Local energies for the Ising model in a tilted field on a star with three arms

The bonds ⟨ij⟩ are 1–2, 1–3, 1–4. With Pauli matrices, H = Σ J ZᵢZⱼ − Σ h Xᵢ − Σ b Zᵢ. Enclose the lowest eigenvalue E₀ for
  (a) J = −1; h = 3 on site 1 and 1 elsewhere; b = 1
  (b) J = 1; h = 2 on site 1 and 4 elsewhere; b = 2

Bounds are rounded outwards (lower ones down, upper ones up). Percentages come from the rounded numbers as printed.

(a) No off-diagonal element is positive, so by Perron–Frobenius some ground state is nonnegative and has every symmetry. Up to the site permutations (2 3 4) and (2 3), the amplitudes (with their weights) are ψ₁ on ↑↑↑↑ (1), ψ₂ on ↓↑↑↑ (1), ψ₃ on ↑↓↑↑ (3), ψ₄ on ↓↓↑↑ (3), ψ₅ on ↑↓↓↑ (3), ψ₆ on ↓↓↓↑ (3), ψ₇ on ↑↓↓↓ (1), ψ₈ on ↓↓↓↓ (1). The weight w counts the configurations that share an amplitude. H is symmetric for the squared norm Σ wψ², and ⟨H⟩ = Σ wψ(Hψ)/Σ wψ². On the amplitudes, H acts as
  (Hψ)₁ = −7ψ₁ − 3ψ₂ − 3ψ₃
  (Hψ)₂ = −3ψ₁ + ψ₂ − 3ψ₄
  (Hψ)₃ = −ψ₁ − 3ψ₃ − 3ψ₄ − 2ψ₅
  (Hψ)₄ = −ψ₂ − 3ψ₃ + ψ₄ − 2ψ₆
  (Hψ)₅ = −2ψ₃ + ψ₅ − 3ψ₆ − ψ₇
  (Hψ)₆ = −2ψ₄ − 3ψ₅ + ψ₆ − ψ₈
  (Hψ)₇ = −3ψ₅ + 5ψ₇ − 3ψ₈
  (Hψ)₈ = −3ψ₆ − 3ψ₇ + ψ₈
The row sums are −13, −5, −9, −5, −5, −5, −1, −5, so E₀ ≥ −13 (Gershgorin).

For any positive ψ, the lowest level is a weighted average of the entry-by-entry ratios Hψ/ψ, as the overlap of ψ with that nonnegative ground state shows. So the least ratio is a lower bound (Barta), while ⟨H⟩ is an upper bound. ψ = (5, 2, 2, 1, 1, 1, 1, 1) gives Hψ = (−47, −16, −16, −9, −7, −5, −1, −5), with ratios −9.4, −8, −8, −9, −7, −5, −1, −5. The least gives E₀ ≥ −47/5 = −9.4, and ⟨H⟩ = (−235 − 32 − 96 − 27 − 21 − 15 − 1 − 5)/(25 + 4 + 12 + 3 + 3 + 3 + 1 + 1) = −108/13 ≤ −8.3076.

ψ = (20, 7, 6, 3, 2, 2, 1, 1) gives Hψ = (−179, −62, −51, −26, −17, −11, −4, −8), with ratios of about −8.95, −8.86, −8.5, −8.67, −8.5, −5.5, −4, −8. The least gives E₀ ≥ −8.95, and ⟨H⟩ = (−3580 − 434 − 918 − 234 − 102 − 66 − 4 − 8)/(400 + 49 + 108 + 27 + 12 + 12 + 1 + 1) = −2673/305 ≤ −8.7639.

Hence −8.95 ≤ E₀ ≤ −8.7639, a gap of 11% of the trial energy's depth below the best unsymmetrized configuration (at −7). Numerically (uncertified) E₀ ≈ −8.8129, so the lower bound has 74% of the slack.

(b) Now
  (Hψ)₁ = −5ψ₁ − 2ψ₂ − 12ψ₃
  (Hψ)₂ = −2ψ₁ − 7ψ₂ − 12ψ₄
  (Hψ)₃ = −4ψ₁ − 3ψ₃ − 2ψ₄ − 8ψ₅
  (Hψ)₄ = −4ψ₂ − 2ψ₃ − ψ₄ − 8ψ₆
  (Hψ)₅ = −8ψ₃ − ψ₅ − 2ψ₆ − 4ψ₇
  (Hψ)₆ = −8ψ₄ − 2ψ₅ + 5ψ₆ − 4ψ₈
  (Hψ)₇ = −12ψ₅ + ψ₇ − 2ψ₈
  (Hψ)₈ = −12ψ₆ − 2ψ₇ + 11ψ₈
The row sums are −19, −21, −17, −15, −15, −9, −13, −3, so E₀ ≥ −21.

ψ = (6, 5, 5, 3, 4, 2, 3, 2) gives Hψ = (−100, −83, −77, −49, −60, −30, −49, −8), with ratios of about −16.67, −16.6, −15.4, −16.33, −15, −15, −16.33, −4. The least gives E₀ ≥ −50/3 ≥ −16.6667, and ⟨H⟩ = (−600 − 415 − 1155 − 441 − 720 − 180 − 147 − 16)/(36 + 25 + 75 + 27 + 48 + 12 + 9 + 4) = −1837/118 ≤ −15.5677.

ψ = (16, 16, 12, 9, 9, 5, 7, 3) gives Hψ = (−256, −252, −190, −137, −143, −77, −107, −41), with ratios of about −16, −15.75, −15.83, −15.22, −15.89, −15.4, −15.29, −13.67. The least gives E₀ ≥ −16, and ⟨H⟩ = (−4096 − 4032 − 6840 − 3699 − 3861 − 1155 − 749 − 123)/(256 + 256 + 432 + 243 + 243 + 75 + 49 + 9) = −8185/521 ≤ −15.7101.

Hence −16 ≤ E₀ ≤ −15.7101, a gap of 3.3% of the trial energy's depth below the best unsymmetrized configuration (at −7). Numerically E₀ ≈ −15.7221, so the lower bound has 96% of the slack.